Raising a lower bound with T1 and T2 operators, a few at a time: 6 electrons in 6 orbitals of carbodiimide with its C–N3–H5 angle at 155°

Carbodiimide (CH₂N₂, SMILES N=C=N, with its heavy atoms numbered from the left), with its C–N3–H5 angle set to 155°. Bond lengths in Å: N1–C, C–N3 1.20. We keep 6 electrons in 6 delocalized RHF/6-31G* orbitals, named by their main parts, and freeze the other 16. Filled in the mean field: 1 = σ(C–N3), 2 = π(C–N3) + π(N1–C), 3 = π(C–N3) − π(N1–C). Empty: 4 = π*(N1–C–N3), 5 = π*′(N1–C–N3), 6 = σ*(C–N3).

Let a_p and b_p remove an up and a down electron from orbital p, and E_pq = a_p†a_q + b_p†b_q. Then H = Σ h_pq E_pq + ½ Σ (pq|rs) (E_pq E_rs − δ_qr E_ps) is defined by these rounded integrals, with h_pq = h_qp and (pq|rs) = (qp|rs) = (rs|pq). Any others are set to zero. That can drop small repulsion integrals, apart from their mean field, which we add to h. With that and the rounding, this H is only a model of the active space. Energies are in millihartree.
h11 = −3758, h22 = −2627, h33 = −2339, h44 = −2291, h55 = −2265, h66 = −2148, h12 = 8, h13 = 6, h14 = 9, h15 = −12, h16 = 89, h23 = −186, h24 = −73, h25 = 92, h26 = 5, h34 = 128, h35 = −173, h36 = −27, h45 = −33, h56 = 7
(11|11) = 824, (11|22) = 541, (11|33) = 384, (11|44) = 517, (11|55) = 514, (11|66) = 767, (22|22) = 466, (22|33) = 376, (22|44) = 438, (22|55) = 443, (22|66) = 535, (33|33) = 467, (33|44) = 431, (33|55) = 433, (33|66) = 398, (44|44) = 519, (44|55) = 480, (44|66) = 539, (55|55) = 519, (55|66) = 535, (66|66) = 772
(12|12) = 70, (13|13) = 23, (14|14) = 27, (15|15) = 27, (16|16) = 156, (23|23) = 95, (24|24) = 60, (25|25) = 65, (26|26) = 30, (34|34) = 56, (35|35) = 66, (36|36) = 14, (45|45) = 22, (46|46) = 46, (56|56) = 47
(11|13) = −6, (11|14) = −9, (11|15) = 12, (11|16) = −59, (11|23) = 111, (11|24) = 48, (11|25) = −19, (11|34) = −44, (11|35) = 80, (11|36) = 12, (11|45) = 17, (11|56) = −8, (22|16) = −41, (22|23) = 62, (22|24) = 38, (22|25) = 7, (22|35) = 41, (22|36) = 5, (22|45) = 18, (22|56) = −6, (33|12) = −7, (33|16) = 22, (33|23) = −65, (33|24) = −37, (33|34) = 11, (33|35) = −45, (33|45) = −16, (33|56) = 14, (44|16) = 28, (44|23) = 9, (44|24) = −12, (44|25) = −31, (44|34) = −40, (44|35) = 16, (55|16) = 31, (55|24) = −12, (55|25) = −40, (55|34) = −29, (55|35) = 16, (66|14) = −8, (66|15) = 11, (66|16) = −50, (66|23) = 96, (66|24) = 45, (66|25) = −23, (66|34) = −48, (66|35) = 80, (66|36) = 11, (66|45) = 16, (66|56) = −11
(12|13) = 33, (12|26) = −9, (12|36) = −9, (12|46) = −32, (12|56) = −38, (13|14) = −6, (13|15) = 7, (13|16) = 6, (13|23) = −6, (13|24) = −5, (13|26) = −9, (13|46) = −26, (13|56) = −8, (14|26) = −16, (14|36) = −16, (14|46) = 14, (15|26) = −21, (15|56) = 15, (16|23) = −51, (16|24) = −62, (16|25) = −67, (16|34) = −45, (16|35) = −21, (16|45) = −7, (16|46) = −6, (16|56) = 11, (23|24) = 56, (23|25) = 16, (23|34) = −13, (23|35) = 61, (23|36) = 5, (23|45) = 24, (23|46) = 6, (23|56) = −12, (24|25) = 32, (24|34) = 11, (24|35) = 41, (24|45) = 5, (24|46) = 6, (24|56) = −8, (25|34) = 43, (25|35) = −8, (26|36) = 11, (26|56) = −6, (34|35) = −27, (35|36) = 7, (35|45) = 7, (35|56) = −9, (36|46) = −9, (36|56) = 10

E₀ is the lowest energy of this finite-basis H for 6 electrons with total spin 0. ⟨H⟩ is linear in the moments γ_pq = ⟨E_pq⟩ and Γ(pq|rs) = ⟨E_pq E_rs⟩ − δ_qr γ_ps, the spin-free one- and two-electron reduced density matrices (RDMs). As H is real, we can take the state to be real, with γ_pq = γ_qp and Γ(pq|rs) = Γ(rs|pq) = Γ(qp|sr). Minimizing ⟨H⟩ over all values of the moments that meet a chosen set of necessary conditions is a semidefinite program, and gives a lower bound (the variational 2-RDM method, or bootstrap).

Our operators are the excitations E_pq, the triplet excitations M_pq = √6 b_p†a_q, the singlet pairs S_pq = b_q a_p + b_p a_q, the triplet pairs T_pq = √6 a_q a_p, the hole pairs S† and T†, and c_p = √2 a_p and c†. The square roots only clear fractions. Averaging a state over all directions of its spin leaves γ and Γ unchanged, so we always do so, for trial states too. Then γ and Γ determine the averages of our operators' products, through ⟨a_p†a_q⟩ = γ_pq/2, ⟨a_p†b_r†b_s a_q⟩ = [2Γ(pq|rs) + Γ(ps|rq)]/6 and ⟨a_p†a_r†a_s a_q⟩ = [Γ(pq|rs) − Γ(ps|rq)]/6, and the same with a and b exchanged.

The N-representability conditions that we impose are:
- Sum rules, two for the number of electrons and one for the total spin: Σ γ_pp = 6, Σ_r Γ(pq|rr) = 5γ_pq and Σ_r Γ(pr|rq) = −γ_pq.
- The square O†O has ⟨O†O⟩ ≥ 0 for every real combination O of the operators in a chosen basis, so that their moment matrix ⟨A†B⟩ is positive semidefinite. It has a block for each type of operator, and the constant 1 counts as type E. Complete blocks give the P (S, T), Q (S†, T†) and G (E, M) conditions.

For a cubic operator O, the three-body terms cancel in the anticommutator {O†, O} = O†O + OO†, which we take as its square. So ⟨{O†, O}⟩ ≥ 0 is one more condition on the same moments (Erdahl). Cubic operators in the basis get blocks of their own, with entries ⟨{A†, B}⟩. The blocks Ec and Ma hold the products E_pq c_r (spin 1/2) and M_pq a_r (spin 3/2), and if complete they give the T2 condition. Sc and Ta hold S_pq c_r (spin 1/2) and T_pq a_r (spin 3/2), and give T1. Not all are independent, as S_pq c_r + S_qr c_p + S_rp c_q = 0. As in the T2′ condition, block Ec can also take linear operators L′ and L″, through ⟨(O + L′)†(O + L′) + (O + L″)(O + L″)†⟩ ≥ 0. We still write this as ⟨{O†, O}⟩, counting L′ and L″ among O's terms and marking them, as in c1′ and c1″.

This H is small enough to diagonalize, so we do that first. To make a trial state, we take the main kets of the exact lowest state, and optimize and round their amplitudes. This trial state, which we don't normalize, gives an upper bound. In its kets, pq creates the singlet pair a_p†b_q† + a_q†b_p†, and pp creates a_p†b_p†.
ψ = 1000|11 22 33⟩ − 58|11 22 55⟩ − 56|11 33 55⟩ − 53|11 22 44⟩ − 52|11 33 44⟩ − 44|22 33 66⟩ + 38|11 23 45⟩ − 30|11 33 45⟩ + 27|11 22 45⟩ − 24|11 22 34⟩ − 21|11 25 33⟩ + 16|16 24 33⟩ + 15|16 25 33⟩ − 13|11 33 66⟩ − 13|12 33 56⟩ + 12|11 44 55⟩ − 11|11 24 33⟩ + 10|11 23 44⟩ − 10|12 33 46⟩ − 10|13 22 46⟩ − 10|22 33 44⟩ + 9|16 22 34⟩ − 9|22 33 55⟩ − 8|11 23 55⟩ + 8|16 22 35⟩ + 6|11 23 66⟩ − 5|11 22 56⟩ + 5|11 25 44⟩ + 5|11 34 55⟩ − 4|11 22 66⟩ + 4|33 55 66⟩ − 3|11 24 35⟩ − 3|16 22 33⟩ + 3|16 33 44⟩ + 3|22 44 66⟩ + 3|22 55 66⟩ + 3|33 44 66⟩ + 2|11 24 55⟩ − 2|16 23 55⟩ − 2|16 24 55⟩ − 2|16 25 44⟩ + 2|16 33 45⟩ + 2|16 33 55⟩ − 2|23 45 66⟩ + 2|33 45 66⟩ + |12 44 56⟩ + |12 46 55⟩ + |13 46 55⟩ − |16 23 44⟩ + |16 24 35⟩ − |16 34 55⟩ − |23 44 66⟩
Its energy is U ≈ −10908.658, and its correlation energy, counted from its first ket, is 46. The orbitals hold 1.99, 1.97, 1.98, 0.03, 0.03 and 0.01 electrons, each rounded separately. By the gap we mean U minus the lower bound, and by a gain or loss a rise or fall of the lower bound. We also use E₀ to judge our progress and decide when to stop.

We start with every linear and quadratic operator in the basis. The bound is then −10913.48.

At each step we look for single operators or small groups that would rule out the current minimizer, and shortlist them, mainly by cheap estimates that use ψ. We try each candidate by solving again, and keep the one that raises the bound most per operator. Those that we show or work through are picked afterwards: the winner, and a sample that favours large gains and violations. Choices are made before rounding, and ties or very near ties are broken arbitrarily. Gains, losses and computed bounds follow from the rounded gaps, so a very small gain or loss shows as zero. Moments, matrix entries, weights and other diagnostics are each rounded from unrounded values, so they can disagree in the last digits, or show as zero when small. Numbers are computed in floating point unless they are called proved. Proved bounds are rounded outwards, and the windows between them come from the printed numbers, as do percentages. By the minimizer we mean the optimal moments, taken near their analytic centre if they aren't unique.

The dual solution is a certificate: it writes ⟨H⟩ as the bound plus nonnegative terms, such as weighted squares. A term's slack is its value in ψ, so the slacks add up to the gap and show where the bound, or ψ, falls short. In a tight certificate, an operator's square can therefore have a large weight only if the operator nearly annihilates ψ. A certificate's split into squares isn't unique, so squares that we quote in different places can come from different splits. If a square averages to −v at the minimizer, forcing it up to zero should raise the bound by about kv²/2, where k is its stiffness. A new operator often gains more than that, since it allows other squares too. One extra solve gives the stiffness of every square: 1/k = gᵀ(∇²Φ)⁻¹g, where g is the gradient of that average with respect to the independent moments, and Φ = −μ Σ log det is the interior-point solver's barrier, summed over the blocks and scalar inequalities, at the central path's point with μ = gap/200.

Step 1. The gap is 4.82. We try 13 candidates, and show 6.
Slack in each block or other part of the certificate, leaving out any that rounds to zero: E 2.98, M 0.92, S 0.27, S† 0.27, T 0.19, T† 0.19.
Terms with most slack, taking at most one from each block: the square of E33 + 0.77 E55 + 0.77 E44 − 3.02 + … with weight 178 has 1.3; the square of M44 − 0.92 M55 + 0.88 M22 − 0.74 M32 + … with weight 2.4 has 0.40.
The off-diagonal moments that lower the minimizer's energy most, relative to ψ, are γ35 = 0.006 (0.000 in ψ; coefficient −346 in ⟨H⟩, counting every term with this moment), Γ(23|32) = −1.962 (−1.942 in ψ; coefficient 95 in ⟨H⟩), Γ(35|35) = −0.142 (−0.114 in ψ; coefficient 66 in ⟨H⟩) and Γ(25|34) = −0.080 (−0.070 in ψ; coefficient 86 in ⟨H⟩).
add | lowest eigenvector of the enlarged matrix | eigenvalue −v | eigenvector's square in ψ | k | kv²/2 | gain
M33a4, M52a3 | M33a4 + 0.04 M52a3 | −0.010 | 0.013 | 2400 | 0.12 | 0.13
S23c5, S33c4, S55c4 | 0.8 S33c4 − 0.7 S23c5 + 0.08 S55c4 | −0.038 | 0.046 | 510 | 0.37 | 0.43
S26c1 | S26c1 | −0.0019 | 0.0019 | 6700 | 0.01 | 0.02
S33c2, S45c3 | S45c3 − 0.04 S33c2 | −0.016 | 0.027 | 1900 | 0.24 | 0.26
S33c2, S45c3, S55c2 | 0.7 S45c3 − 0.7 S55c2 − 0.08 S33c2 | −0.038 | 0.043 | 500 | 0.36 | 0.45
T12a6 | T12a6 | −0.0012 | 0.0010 | 12000 | 0.01 | 0.02
We keep S33c2, S45c3 and S55c2. To see why S45c3 and S33c2 go together, note that S45c3|11 23 45⟩ = S33c2|11 22 33⟩ and S45c3|11 24 35⟩ = −0.5 S33c2|11 22 33⟩. In ψ, |11 23 45⟩, |11 24 35⟩ and |11 22 33⟩ have amplitudes 38, −3 and 1000, so they cancel in S45c3 − 0.04 S33c2. Its square averages to 0.027 in ψ, against 0.040 for S45c3 alone. The new certificate has S33c2 in the square of S45c3 − 0.4 S55c2 − 0.07 S33c2, with weight 18.

Step 2. The gap is 4.37. We try 30 candidates, and show 11.
(a) The minimizer has Γ(45|54) = −0.012 (0.009 in ψ; coefficient 22 in ⟨H⟩). For A = S45c3, B = S33c2 and C = S22c3,
⟨{A†, A}⟩ = 4 − 2γ33 − 2γ44 − 2γ55 + Γ(33|44) + Γ(33|55) + 2Γ(44|55) + 2Γ(45|54) = 0.0156
⟨{A†, B}⟩ = −2Γ(24|35) − 2Γ(25|34) = 0.32, ⟨{B†, B}⟩ = 8 − 4γ22 − 8γ33 + 4Γ(22|33) + 4Γ(33|33) = 7.86
⟨{A†, C}⟩ = 4Γ(24|25) = −0.27, ⟨{B†, C}⟩ = 4γ23 − 4Γ(22|23) − 4Γ(23|33) = 0.01, ⟨{C†, C}⟩ = 8 − 8γ22 − 4γ33 + 4Γ(22|22) + 4Γ(22|33) = 7.85
So O = A − 0.04B + 0.03C has ⟨{O†, O}⟩ = −0.0066, against 0.020 in ψ.
Adding S22c3 would give the enlarged matrix the lowest eigenvalue −0.0075, whose eigenvector's square has stiffness 5200, which suggests a gain of 0.15. It gains 0.15.
(b) The minimizer has Γ(45|54) = −0.012 (0.009 in ψ; coefficient 22 in ⟨H⟩). For A = S45c3, B = S45c2 and C = S22c3,
⟨{A†, A}⟩ = 4 − 2γ33 − 2γ44 − 2γ55 + Γ(33|44) + Γ(33|55) + 2Γ(44|55) + 2Γ(45|54) = 0.016
⟨{A†, B}⟩ = −2γ23 + Γ(23|44) + Γ(23|55) = 0.006, ⟨{B†, B}⟩ = 4 − 2γ22 − 2γ44 − 2γ55 + Γ(22|44) + Γ(22|55) + 2Γ(44|55) + 2Γ(45|54) = 0.022
⟨{A†, C}⟩ = 4Γ(24|25) = −0.27, ⟨{B†, C}⟩ = −2Γ(24|35) − 2Γ(25|34) = 0.32, ⟨{C†, C}⟩ = 8 − 8γ22 − 4γ33 + 4Γ(22|22) + 4Γ(22|33) = 7.85
So O = A − 0.9B + 0.07C has ⟨{O†, O}⟩ = −0.017, against 0.035 in ψ.
Adding S22c3 and S45c2 would give eigenvalue −0.013 and stiffness 3200, so we expect 0.27. They gain 0.25, and separately they gain 0.15 and 0.00.
(c) For A = M31a6,
⟨{A†, A}⟩ = 3γ33 − 2Γ(11|33) + Γ(11|66) − Γ(13|31) − Γ(16|61) − 2Γ(33|66) − Γ(36|63) = −0.0015
So O = A has ⟨{O†, O}⟩ = −0.0015, against 0.0031 in ψ.
Adding M31a6 would give eigenvalue −0.0015 and stiffness 4100, so we expect less than 0.01. It gains 0.01.
Gains from other candidates: S22c3 and S44c3 → 0.18; S23c5 → 0.03; S24c3 → 0.05; S25c3 → 0.02; S25c4 → 0.01; S34c2 → 0.03; S46c2 → 0.01; T14a6, T24a5 and T34a5 → 0.23.
We keep S22c3, which takes three electrons from π(C–N3) + π(N1–C) and π(C–N3) − π(N1–C).

Step 3. The gap is 4.22. We try 48 candidates, and show 5.
Gains from some candidates: E26c1 → 0.01; S22c5 → 0.04; S44c3 → 0.03; S45c2 → 0.10; T24a5 and T34a5 → 0.15.
A larger group can help where its members can't. So when progress is slow, we may also add many of a block's operators at once, and repeatedly drop those that the certificate needs least. Of the groups along the way that are small enough for one step (never over 14) and keep over 15% of the gain that the pruning starts with, we take the one that gains most per operator. Blocks that are hardly violated or lack fewer than four operators are left out. A dash means that the operators added gain too little to be worth pruning, or that pruning left no such group. In blocks Ec, Ma and Sc the pruning starts from only 64 of the missing operators.
block | lowest eigenvalue if complete | missing operators | gain from all | group left by pruning | its gain | per operator
Ec | −0.045 | 228 | 4.04 | E11c2, E11c3, E24c4, E25c5, E34c4, E34c5, E35c4, E35c5, E44c2, E45c3, E54c3, E55c3, c2′, c3′ | 0.36 | 0.026
Ma | −0.021 | 90 | 2.80 | M11a2, M11a6, M12a4, M13a5, M21a5, M31a4, M31a6, M41a5, M41a6, M51a4, M51a6, M53a6, M61a6 | 0.75 | 0.058
Sc | −0.024 | 86 | 2.88 | S14c6, S15c6, S25c4, S44c2, S44c3, S46c1, S55c3, S56c1, S66c3 | 0.60 | 0.067
Ta | −0.0053 | 20 | 0.52 | T14a6, T15a6, T24a5, T34a5 | 0.42 | 0.11
We keep T14a6, T15a6, T24a5 and T34a5.

Step 4. The gap is 3.80. We try 48 candidates, and show 4.
Gains from some candidates: M44a5, M53a4 and M54a5 → 0.02; S24c3 → 0.06; S25c3, S44c3 and S45c2 → 0.10; T25a6 → 0.02.
We again add many operators at once and prune them. In blocks Ec, Ma and Sc the pruning starts from only 64 of the missing operators.
block | lowest eigenvalue if complete | missing operators | gain from all | group left by pruning | its gain | per operator
Ec | −0.043 | 228 | 3.62 | E11c4, E11c5, E22c5, E42c3, E43c2, E43c3, E52c2, E52c3, E53c2, E53c3, E61c2, c5′, c4″, c5″ | 0.26 | 0.019
Ma | −0.018 | 90 | 2.38 | M12a6, M13a6, M22a5, M31a6, M32a4, M33a4, M33a5, M44a5 | 0.58 | 0.073
Sc | −0.022 | 86 | 2.46 | S11c6, S13c5, S14c2, S14c3, S15c3, S23c6, S24c1, S33c6 | 0.65 | 0.081
Ta | −0.0039 | 16 | 0.10 | – | – | –
We keep S11c6, S13c5, S14c2, S14c3, S15c3, S23c6, S24c1 and S33c6.

Step 5. The gap is 3.15. We try 31 candidates, and show 7.
Slack by part: E 1.10, M 0.44, S 0.12, S† 0.22, T 0.02, T† 0.04, Sc 1.07, Ta 0.14.
Off the diagonal, the energy is lowered most by γ34 = −0.052 (−0.043 in ψ; coefficient 256 in ⟨H⟩), Γ(24|24) = −0.122 (−0.102 in ψ; coefficient 60 in ⟨H⟩) and Γ(23|32) = −1.953 (−1.942 in ψ; coefficient 95 in ⟨H⟩).
The minimizer has Γ(45|54) = −0.011 (0.009 in ψ; coefficient 22 in ⟨H⟩) and Γ(33|55) = 0.016 (0.029 in ψ). For A = S45c3, B = S22c5, C = S33c2 and D = S22c3,
⟨{A†, A}⟩ = 4 − 2γ33 − 2γ44 − 2γ55 + Γ(33|44) + Γ(33|55) + 2Γ(44|55) + 2Γ(45|54) = 0.0203
⟨{A†, B}⟩ = −2Γ(23|24) = 0.0095, ⟨{B†, B}⟩ = 8 − 8γ22 − 4γ55 + 4Γ(22|22) + 4Γ(22|55) = 0.034
⟨{A†, C}⟩ = −2Γ(24|35) − 2Γ(25|34) = 0.320, ⟨{B†, C}⟩ = −4Γ(23|53) = 0.012, ⟨{C†, C}⟩ = 8 − 4γ22 − 8γ33 + 4Γ(22|33) + 4Γ(33|33) = 7.87
⟨{A†, D}⟩ = 4Γ(24|25) = −0.230, ⟨{B†, D}⟩ = −4γ35 + 4Γ(22|35) = 0.00, ⟨{C†, D}⟩ = 4γ23 − 4Γ(22|23) − 4Γ(23|33) = 0.01, ⟨{D†, D}⟩ = 8 − 8γ22 − 4γ33 + 4Γ(22|22) + 4Γ(22|33) = 7.87
So O = A − 0.2B − 0.04C + 0.03D has ⟨{O†, O}⟩ = −0.0017, against 0.020 in ψ.
Adding S22c5 would give eigenvalue −0.0019 and stiffness 12000, so we expect 0.02. It gains 0.04.
Other candidates:
add | eigenvector | −v | in ψ | k | kv²/2 | gain
M11a6, M44a6, M55a6 | 0.8 M11a6 − 0.4 M44a6 − 0.4 M55a6 | −0.0039 | 0.0018 | 12000 | 0.09 | 0.08
S15c2 | 0.7 S15c2 + 0.5 S14c2 + 0.4 S14c3 − 0.4 S11c6 + … | −0.0050 | 0.0026 | 10000 | 0.13 | 0.13
S45c2 | 0.7 S45c3 − 0.6 S45c2 − 0.3 S55c2 + 0.2 S15c3 + … | −0.0029 | 0.017 | 4600 | 0.02 | 0.03
T13a6 | 0.6 T13a6 − 0.6 T15a6 − 0.5 T14a6 + 0.2 T34a5 + … | −0.0015 | 0.0016 | 5900 | 0.01 | 0.01
T25a6 | 0.9 T34a5 − 0.3 T14a6 + 0.3 T15a6 − 0.2 T25a6 + … | −0.00060 | 0.0011 | 59000 | 0.01 | 0.03
T34a6 | 0.9 T34a5 + 0.3 T15a6 + 0.2 T34a6 − 0.2 T24a5 + … | −0.0010 | 0.0018 | 26000 | 0.01 | 0.04
We keep S15c2, which takes three electrons from σ(C–N3), π(C–N3) + π(N1–C) and π*′(N1–C–N3). Since S15c2 takes an electron from the nearly empty π*′(N1–C–N3), and its adjoint puts an electron into the nearly full σ(C–N3), both nearly annihilate ψ, and its square averages to only 0.026 there. The new certificate has S15c2 in the square of S15c2 + 0.81 S14c3 − 0.8 S11c6 + 0.58 S14c2 + …, with weight 21, and its cross terms with S15c2 supply 33 of the coefficient 48 of Γ(23|54) in ⟨H⟩.

Step 6. The gap is 3.02. We try 32 candidates, and show 9.
The minimizer has γ44 = 0.031 (0.026 in ψ) and Γ(22|44) = 0.020 (0.027 in ψ). For A = T23a4, B = T24a5 and C = T15a6,
⟨{A†, A}⟩ = 6 − 3γ22 − 3γ33 − 3γ44 + Γ(22|33) + Γ(22|44) − Γ(23|32) − Γ(24|42) + Γ(33|44) − Γ(34|43) = 0.0011
⟨{A†, B}⟩ = 3γ35 − Γ(22|35) + Γ(23|52) + Γ(34|45) − Γ(35|44) = 0.0023, ⟨{B†, B}⟩ = 6 − 3γ22 − 3γ44 − 3γ55 + Γ(22|44) + Γ(22|55) − Γ(24|42) − Γ(25|52) + Γ(44|55) − Γ(45|54) = 0.0025
⟨{A†, C}⟩ = 0, ⟨{B†, C}⟩ = −Γ(12|64) + Γ(14|62) = −0.0017, ⟨{C†, C}⟩ = 6 − 3γ11 − 3γ55 − 3γ66 + Γ(11|55) + Γ(11|66) − Γ(15|51) − Γ(16|61) + Γ(55|66) − Γ(56|65) = 0.0011
So O = A − B − 0.7C has ⟨{O†, O}⟩ = −0.0028, against 0.0030 in ψ.
Adding T23a4 would give eigenvalue −0.0012 and stiffness 11000, so we expect 0.01. It gains 0.02.
Other candidates:
add | eigenvector | −v | in ψ | k | kv²/2 | gain
M22a3, M32a3, M32a5 | 0.7 M32a3 − 0.7 M22a3 + 0.3 M32a5 | −0.0043 | 0.0043 | 3100 | 0.03 | 0.03
S13c4 | 0.5 S15c2 − 0.5 S11c6 − 0.4 S13c4 + 0.4 S13c5 + … | −0.0029 | 0.0026 | 23000 | 0.10 | 0.17
S24c3 | 0.8 S45c3 − 0.4 S24c3 − 0.3 S55c2 − 0.09 S14c3 + … | −0.0031 | 0.023 | 4800 | 0.02 | 0.04
S34c1 | 0.6 S14c3 − 0.5 S11c6 + 0.4 S15c2 + 0.3 S34c1 + … | −0.0020 | 0.0017 | 54000 | 0.11 | 0.17
S34c6 | 0.8 S45c3 + 0.3 S11c6 − 0.3 S55c2 − 0.2 S34c6 + … | −0.0012 | 0.025 | 16000 | 0.01 | 0.03
S45c2 | 0.7 S45c3 − 0.6 S45c2 − 0.3 S55c2 − 0.1 S14c3 + … | −0.0038 | 0.018 | 5000 | 0.04 | 0.05
S55c1 | 0.6 S15c2 + 0.5 S14c3 − 0.5 S11c6 + 0.08 S55c1 + … | −0.00063 | 0.0021 | 95000 | 0.02 | 0.04
T13a6 | 0.6 T14a6 − 0.6 T13a6 + 0.5 T15a6 − 0.2 T34a5 + … | −0.0023 | 0.0016 | 5400 | 0.01 | 0.02
We keep S13c4, which takes three electrons from σ(C–N3), π(C–N3) − π(N1–C) and π*(N1–C–N3). Since S13c4 takes an electron from the nearly empty π*(N1–C–N3), and its adjoint puts an electron into the nearly full σ(C–N3), both nearly annihilate ψ, and its square averages to only 0.028 there. The new certificate has S13c4 in the square of S11c6 − 0.85 S15c2 − 0.73 S14c3 − 0.45 S13c5 + 0.37 S13c4 + …, with weight 53, and its cross terms with S13c4 supply −18 of the coefficient −32 of Γ(33|45) in ⟨H⟩.

Step 7. The gap is 2.854. We try 48 candidates, and show 7.
Terms with most slack: the square of S45c3 − 0.3 S55c2 − 0.14 S11c6 + 0.07 S15c2 + … with weight 23 has 0.7; the square of E24 + 0.98 E35 − 0.92 E33 + 2.48 + … with weight 81 has 0.5.
The minimizer has γ44 = 0.030 (0.026 in ψ) and γ55 = 0.0292 (0.0263 in ψ). For A = T34a5, B = T25a6, C = T24a6 and D = T34a6,
⟨{A†, A}⟩ = 6 − 3γ33 − 3γ44 − 3γ55 + Γ(33|44) + Γ(33|55) − Γ(34|43) − Γ(35|53) + Γ(44|55) − Γ(45|54) = 0.0008
⟨{A†, B}⟩ = −Γ(23|64) + Γ(24|63) = 0.0035, ⟨{B†, B}⟩ = 6 − 3γ22 − 3γ55 − 3γ66 + Γ(22|55) + Γ(22|66) − Γ(25|52) − Γ(26|62) + Γ(55|66) − Γ(56|65) = 0.0240
⟨{A†, C}⟩ = Γ(23|65) − Γ(25|63) = 0.0030, ⟨{B†, C}⟩ = −3γ45 + Γ(22|45) − Γ(24|52) + Γ(45|66) − Γ(46|65) = −0.0196, ⟨{C†, C}⟩ = 6 − 3γ22 − 3γ44 − 3γ66 + Γ(22|44) + Γ(22|66) − Γ(24|42) − Γ(26|62) + Γ(44|66) − Γ(46|64) = 0.027
⟨{A†, D}⟩ = −3γ56 + Γ(33|56) − Γ(35|63) + Γ(44|56) − Γ(45|64) = −0.0036, ⟨{B†, D}⟩ = Γ(23|54) − Γ(24|53) = −0.0147, ⟨{C†, D}⟩ = −3γ23 + Γ(23|44) + Γ(23|66) − Γ(24|43) − Γ(26|63) = 0.0011, ⟨{D†, D}⟩ = 6 − 3γ33 − 3γ44 − 3γ66 + Γ(33|44) + Γ(33|66) − Γ(34|43) − Γ(36|63) + Γ(44|66) − Γ(46|64) = 0.017
So O = A − 0.8B − 0.6C − 0.4D has ⟨{O†, O}⟩ = −0.0054, against 0.0025 in ψ.
Adding T24a6, T25a6 and T34a6 would give eigenvalue −0.0032 and stiffness 5800, so we expect 0.030. They gain 0.076, and separately they gain 0.014, 0.029 and 0.027.
Other candidates:
add | eigenvector | −v | in ψ | k | kv²/2 | gain
S22c1 | 0.7 S15c2 + 0.4 S14c2 + 0.4 S14c3 − 0.011 S22c1 + … | −0.00086 | 0.0014 | 150000 | 0.055 | 0.080
S23c4 | 0.9 S45c3 + 0.3 S23c4 − 0.2 S55c2 + 0.1 S15c2 + … | −0.0013 | 0.024 | 13000 | 0.011 | 0.024
S24c3, S44c3 | 0.7 S45c3 + 0.6 S44c3 − 0.4 S24c3 − 0.1 S55c2 + … | −0.0078 | 0.032 | 1000 | 0.030 | 0.074
S44c3 | 0.8 S45c3 + 0.6 S44c3 − 0.2 S55c2 + 0.06 S14c2 + … | −0.0041 | 0.040 | 760 | 0.006 | 0.019
T25a6 | 0.9 T34a5 − 0.3 T24a5 − 0.3 T14a6 − 0.2 T25a6 + … | −0.00081 | 0.0013 | 38000 | 0.012 | 0.029
T34a6 | 0.9 T34a5 + 0.4 T15a6 − 0.2 T24a5 + 0.2 T34a6 + … | −0.00078 | 0.0011 | 35000 | 0.011 | 0.027
We keep S22c1, which takes three electrons from σ(C–N3) and π(C–N3) + π(N1–C).

Step 8. The gap is 2.774. We try 30 candidates, and show 8.
The minimizer has Γ(45|54) = −0.010 (0.009 in ψ; coefficient 22 in ⟨H⟩) and γ44 = 0.031 (0.026 in ψ). For A = S45c3, B = S24c3, C = S33c2 and D = S22c3,
⟨{A†, A}⟩ = 4 − 2γ33 − 2γ44 − 2γ55 + Γ(33|44) + Γ(33|55) + 2Γ(44|55) + 2Γ(45|54) = 0.0207
⟨{A†, B}⟩ = −2γ25 + 2Γ(24|45) + Γ(25|33) + 2Γ(25|44) = 0.0146, ⟨{B†, B}⟩ = 4 − 2γ22 − 2γ33 − 2γ44 + Γ(22|33) + 2Γ(22|44) + 2Γ(24|42) + Γ(33|44) = 0.0139
⟨{A†, C}⟩ = −2Γ(24|35) − 2Γ(25|34) = 0.320, ⟨{B†, C}⟩ = 2γ34 − 2Γ(22|34) − 2Γ(23|42) − 2Γ(33|34) = 0.131, ⟨{C†, C}⟩ = 8 − 4γ22 − 8γ33 + 4Γ(22|33) + 4Γ(33|33) = 7.86
⟨{A†, D}⟩ = 4Γ(24|25) = −0.230, ⟨{B†, D}⟩ = −4γ24 + 4Γ(22|24) + 2Γ(24|33) = −0.09, ⟨{C†, D}⟩ = 4γ23 − 4Γ(22|23) − 4Γ(23|33) = 0.01, ⟨{D†, D}⟩ = 8 − 8γ22 − 4γ33 + 4Γ(22|22) + 4Γ(22|33) = 7.86
So O = A − 0.5B − 0.03C + 0.02D has ⟨{O†, O}⟩ = −0.0029, against 0.020 in ψ.
Adding S24c3 would give eigenvalue −0.0034 and stiffness 4600, so we expect 0.027. It gains 0.049.
Other candidates:
add | eigenvector | −v | in ψ | k | kv²/2 | gain
S12c3 | 0.5 S14c2 + 0.5 S11c6 − 0.4 S13c5 − 0.01 S12c3 + … | −0.00030 | 0.0041 | 170000 | 0.008 | 0.023
S13c2 | 0.7 S14c2 + 0.6 S15c2 + 0.4 S15c3 + 0.017 S13c2 + … | −0.00085 | 0.0012 | 49000 | 0.018 | 0.039
S23c1 | 0.5 S15c3 + 0.4 S13c5 + 0.4 S15c2 − 0.03 S23c1 + … | −0.0016 | 0.0015 | 19000 | 0.024 | 0.086
S24c3, S44c3 | 0.7 S45c3 + 0.6 S44c3 − 0.4 S24c3 − 0.1 S55c2 + … | −0.0079 | 0.032 | 1000 | 0.031 | 0.080
S25c1 | 0.5 S14c2 + 0.5 S11c6 + 0.4 S15c2 + 0.3 S25c1 + … | −0.00065 | 0.0015 | 50000 | 0.011 | 0.033
S44c3 | 0.8 S45c3 + 0.6 S44c3 − 0.1 S55c2 + 0.09 S14c2 + … | −0.0043 | 0.039 | 780 | 0.007 | 0.022
T24a6, T25a6 | 0.8 T34a5 − 0.4 T25a6 − 0.4 T24a6 + 0.3 T15a6 + … | −0.0029 | 0.0036 | 6300 | 0.026 | 0.047
We keep S23c1, which takes three electrons from σ(C–N3), π(C–N3) + π(N1–C) and π(C–N3) − π(N1–C).

Step 9. The gap is 2.688. We try 47 candidates, and show 8.
add | eigenvector | −v | in ψ | k | kv²/2 | gain
M44a5, M53a5, M54a5 | 0.8 M54a5 − 0.5 M44a5 + 0.4 M53a5 | −0.0019 | 0.0034 | 4100 | 0.007 | 0.009
S24c3 | 0.9 S45c3 − 0.4 S24c3 − 0.2 S55c2 − 0.1 S14c3 + … | −0.0033 | 0.023 | 5000 | 0.027 | 0.051
S24c3, S44c3 | 0.7 S45c3 + 0.6 S44c3 − 0.4 S24c3 − 0.1 S55c2 + … | −0.0079 | 0.032 | 1000 | 0.031 | 0.084
S44c2 | 0.9 S45c3 + 0.2 S44c2 − 0.2 S55c2 − 0.1 S14c3 + … | −0.0015 | 0.014 | 9000 | 0.010 | 0.022
S44c3 | 0.7 S45c3 + 0.6 S44c3 − 0.1 S55c2 + 0.1 S14c2 + … | −0.0042 | 0.038 | 800 | 0.007 | 0.022
S46c3 | 0.9 S45c3 + 0.4 S46c3 − 0.1 S55c2 − 0.1 S14c2 + … | −0.0028 | 0.024 | 6300 | 0.025 | 0.045
T25a6 | 0.9 T34a5 + 0.4 T15a6 − 0.3 T24a5 − 0.2 T25a6 + … | −0.00067 | 0.0012 | 39000 | 0.009 | 0.026
T34a6 | 0.8 T34a5 + 0.5 T15a6 + 0.2 T34a6 − 0.1 T24a5 + … | −0.00073 | 0.0010 | 37000 | 0.010 | 0.024
We keep S24c3, which takes three electrons from π(C–N3) + π(N1–C), π(C–N3) − π(N1–C) and π*(N1–C–N3).

Step 10. The gap is 2.637. We try 43 candidates, and show 7.
add | eigenvector | −v | in ψ | k | kv²/2 | gain
M22a3, M22a4, M23a5 | 0.9 M22a4 + 0.4 M23a5 − 0.4 M22a3 | −0.00026 | 0.0074 | 2200 | <0.001 | 0.000
S12c5 | 0.5 S11c6 + 0.5 S15c3 − 0.4 S12c5 + 0.3 S14c2 + … | −0.0011 | 0.0021 | 14000 | 0.008 | 0.019
S26c1 | 0.9 S26c1 − 0.2 S13c4 + 0.2 S15c2 + 0.2 S45c3 + … | −0.0033 | 0.0044 | 6800 | 0.037 | 0.043
S33c1 | 0.6 S15c2 + 0.6 S14c3 − 0.4 S11c6 − 0.008 S33c1 + … | −0.00027 | 0.00068 | 210000 | 0.008 | 0.020
S44c3 | 0.7 S45c3 + 0.6 S44c3 − 0.3 S24c3 − 0.1 S55c2 + … | −0.0056 | 0.035 | 800 | 0.013 | 0.033
S46c3 | 0.9 S45c3 + 0.3 S46c3 − 0.1 S24c3 − 0.1 S55c2 + … | −0.0023 | 0.022 | 6600 | 0.017 | 0.036
T34a6 | 0.8 T34a5 + 0.5 T15a6 + 0.2 T34a6 − 0.2 T24a5 + … | −0.00074 | 0.0010 | 37000 | 0.010 | 0.024
We keep S26c1, which takes three electrons from σ(C–N3), π(C–N3) + π(N1–C) and σ*(C–N3).

Step 11. The gap is 2.594. We try 30 candidates, and show 7.
add | eigenvector | −v | in ψ | k | kv²/2 | gain
S16c3 | 0.6 S26c1 − 0.5 S11c6 + 0.3 S45c3 − 0.2 S16c3 + … | −0.00056 | 0.0044 | 47000 | 0.007 | 0.016
S25c6 | 0.7 S45c3 − 0.3 S13c5 + 0.3 S11c6 + 0.2 S25c6 + … | −0.00067 | 0.019 | 27000 | 0.006 | 0.016
S26c4 | 0.5 S11c6 + 0.5 S45c3 − 0.4 S15c2 + 0.2 S26c4 + … | −0.00070 | 0.0088 | 33000 | 0.008 | 0.023
S36c1 | 0.8 S26c1 + 0.6 S36c1 − 0.2 S11c6 + 0.1 S45c3 + … | −0.0027 | 0.0015 | 17000 | 0.062 | 0.084
S44c3 | 0.7 S45c3 + 0.6 S44c3 − 0.3 S24c3 − 0.2 S55c2 + … | −0.0048 | 0.035 | 850 | 0.010 | 0.029
S55c3 | 0.6 S55c2 − 0.5 S45c3 − 0.5 S55c3 + 0.1 S24c3 + … | −0.0029 | 0.030 | 1300 | 0.005 | 0.013
T24a6, T25a6 | 0.8 T34a5 − 0.4 T24a6 − 0.4 T25a6 + 0.3 T15a6 + … | −0.0025 | 0.0036 | 6200 | 0.019 | 0.037
We keep S36c1, which takes three electrons from σ(C–N3), π(C–N3) − π(N1–C) and σ*(C–N3).

Step 12. The gap is 2.510. We try 43 candidates, and show 7.
add | eigenvector | −v | in ψ | k | kv²/2 | gain
S12c5 | 0.6 S11c6 − 0.4 S26c1 − 0.3 S12c5 + 0.3 S15c3 + … | −0.0011 | 0.0021 | 25000 | 0.015 | 0.039
S16c3 | 0.5 S36c1 + 0.4 S11c6 − 0.4 S13c5 + 0.2 S16c3 + … | −0.00067 | 0.0012 | 50000 | 0.011 | 0.027
S25c1 | 0.7 S11c6 + 0.4 S25c1 − 0.3 S26c1 + 0.3 S15c3 + … | −0.0012 | 0.0027 | 19000 | 0.014 | 0.039
S35c2, S45c2 | 0.6 S45c2 − 0.6 S45c3 − 0.5 S35c2 + 0.1 S36c1 + … | −0.0036 | 0.015 | 4100 | 0.027 | 0.055
S44c3 | 0.7 S44c3 + 0.7 S45c3 − 0.3 S24c3 − 0.1 S55c2 + … | −0.0058 | 0.036 | 710 | 0.012 | 0.032
S45c2 | 0.8 S45c3 − 0.5 S45c2 − 0.2 S55c2 − 0.2 S14c3 + … | −0.0022 | 0.017 | 6800 | 0.016 | 0.023
T24a6, T25a6, T35a6 | 0.6 T24a6 − 0.5 T34a5 + 0.4 T25a6 + 0.3 T35a6 + … | −0.0043 | 0.0016 | 5000 | 0.046 | 0.070
We keep S12c5, which takes three electrons from σ(C–N3), π(C–N3) + π(N1–C) and π*′(N1–C–N3). The new certificate has S12c5 in the square of S11c6 − 0.82 S26c1 + 0.68 S14c2 − 0.26 S12c5 + …, with weight 40, and its cross terms with S12c5 supply −41 of the coefficient −76 of Γ(12|65) in ⟨H⟩.

Step 13. The gap is 2.471. We try 43 candidates, and show 7.
add | eigenvector | −v | in ψ | k | kv²/2 | gain
M22a3, M32a3, M32a5 | 0.7 M32a3 − 0.6 M22a3 + 0.3 M32a5 | −0.0015 | 0.0042 | 3200 | 0.004 | 0.004
S16c2 | 0.8 S26c1 − 0.3 S11c6 + 0.3 S13c5 + 0.1 S16c2 + … | −0.00029 | 0.00057 | 160000 | 0.007 | 0.015
S35c2, S45c2 | 0.6 S45c2 − 0.5 S45c3 − 0.5 S35c2 − 0.2 S55c2 + … | −0.0040 | 0.016 | 3200 | 0.026 | 0.052
S44c3 | 0.7 S44c3 + 0.7 S45c3 − 0.3 S24c3 − 0.09 S55c2 + … | −0.0068 | 0.035 | 680 | 0.016 | 0.040
S45c2 | 0.8 S45c3 − 0.5 S45c2 − 0.2 S14c3 − 0.1 S24c3 + … | −0.0023 | 0.017 | 7100 | 0.019 | 0.024
S45c6 | 0.8 S11c6 − 0.3 S26c1 − 0.3 S12c5 − 0.03 S45c6 + … | −0.0013 | 0.0017 | 26000 | 0.022 | 0.055
T24a6, T25a6, T35a6 | 0.6 T24a6 − 0.5 T34a5 + 0.4 T25a6 − 0.3 T24a5 + … | −0.0042 | 0.0016 | 5200 | 0.046 | 0.069
We keep S45c6, which takes three electrons from π*(N1–C–N3), π*′(N1–C–N3) and σ*(C–N3).

In tables, O combines the new operators, and perhaps some already in the basis, so that its square has a negative average at the minimizer.

Steps 14 to 17, showing only what we keep:
step | gap | add | O | ⟨{O†, O}⟩ | in ψ | gain
14 | 2.416 | S44c3 | S44c3 + 0.9 S45c3 + 0.1 S22c3 − 0.05 S33c2 | −0.0093 | 0.072 | 0.047
15 | 2.369 | S45c2 | S45c3 − 0.9 S45c2 − 0.5 S55c2 + 0.06 S22c3 − 0.04 S33c2 | −0.0054 | 0.038 | 0.045
16 | 2.324 | S22c6 | S11c6 − 0.5 S26c1 − 0.3 S23c6 − 0.3 S36c1 − 0.2 S22c6 − 0.04 S45c6 | −0.00047 | 0.0010 | 0.047
17 | 2.277 | S33c1 | (no short one found with round coefficients and a sizeable violation) | – | – | 0.037

At steps 1, 5 and 10 we also tried adding many operators at once and pruning them, but got no better small group. With 29 operators added, the bound is −10910.898 and the gap is 2.240. We stop here, after trying two more steps and undoing them, because they gain little per operator. The first one's best candidate, S13c6, would gain only 0.030. Adding many operators at once and pruning them gives no better small group.

To judge what completing one block would gain, we can add up kv²/2 over the negative eigenvectors that it would have at the last minimizer:
block | lowest eigenvalue | Σ kv²/2 | gain
Ec | −0.041 | 5.9 | 2.057
Ma | −0.012 | 1.3 | 0.879
Sc | −0.014 | 0.84 | 0.899
Ta | −0.0041 | 0.10 | 0.110
Completing every cubic block would leave a gap of 0.182.

The sum-of-squares certificate for the conditions that we chose, rounded to rational numbers and verified in exact arithmetic, proves E₀ ≥ −10910.899. These are some of its main squares:
weight | operator | slack
721 | E16 − 0.14 E24 − 0.13 E25 − 0.21 + … | 0.15
120 | S11c6 + 0.47 S24c1 − 0.44 S13c5 + 0.43 S14c2 + … | 0.16
56 | S14c2 + 0.63 S15c2 + 0.49 S26c1 + 0.36 S14c3 + … | 0.09
33 | S26c1 − 0.78 S14c3 − 0.75 S15c2 + 0.51 S36c1 + … | 0.08
14 | S45c3 − 0.61 S15c2 − 0.53 S45c2 − 0.51 S14c3 + … | 0.64
11 | S13c5 − 0.61 S13c4 − 0.59 S24c1 + 0.55 S15c3 + … | 0.02

With the trial state, we have proved −10910.899 ≤ E₀ ≤ −10908.658, a window of 2.241, or 4.9% of ψ's correlation energy. Our earlier diagonalization gave E₀ ≈ −10908.776, so the lower bound is off by 2.123 and the upper by 0.118.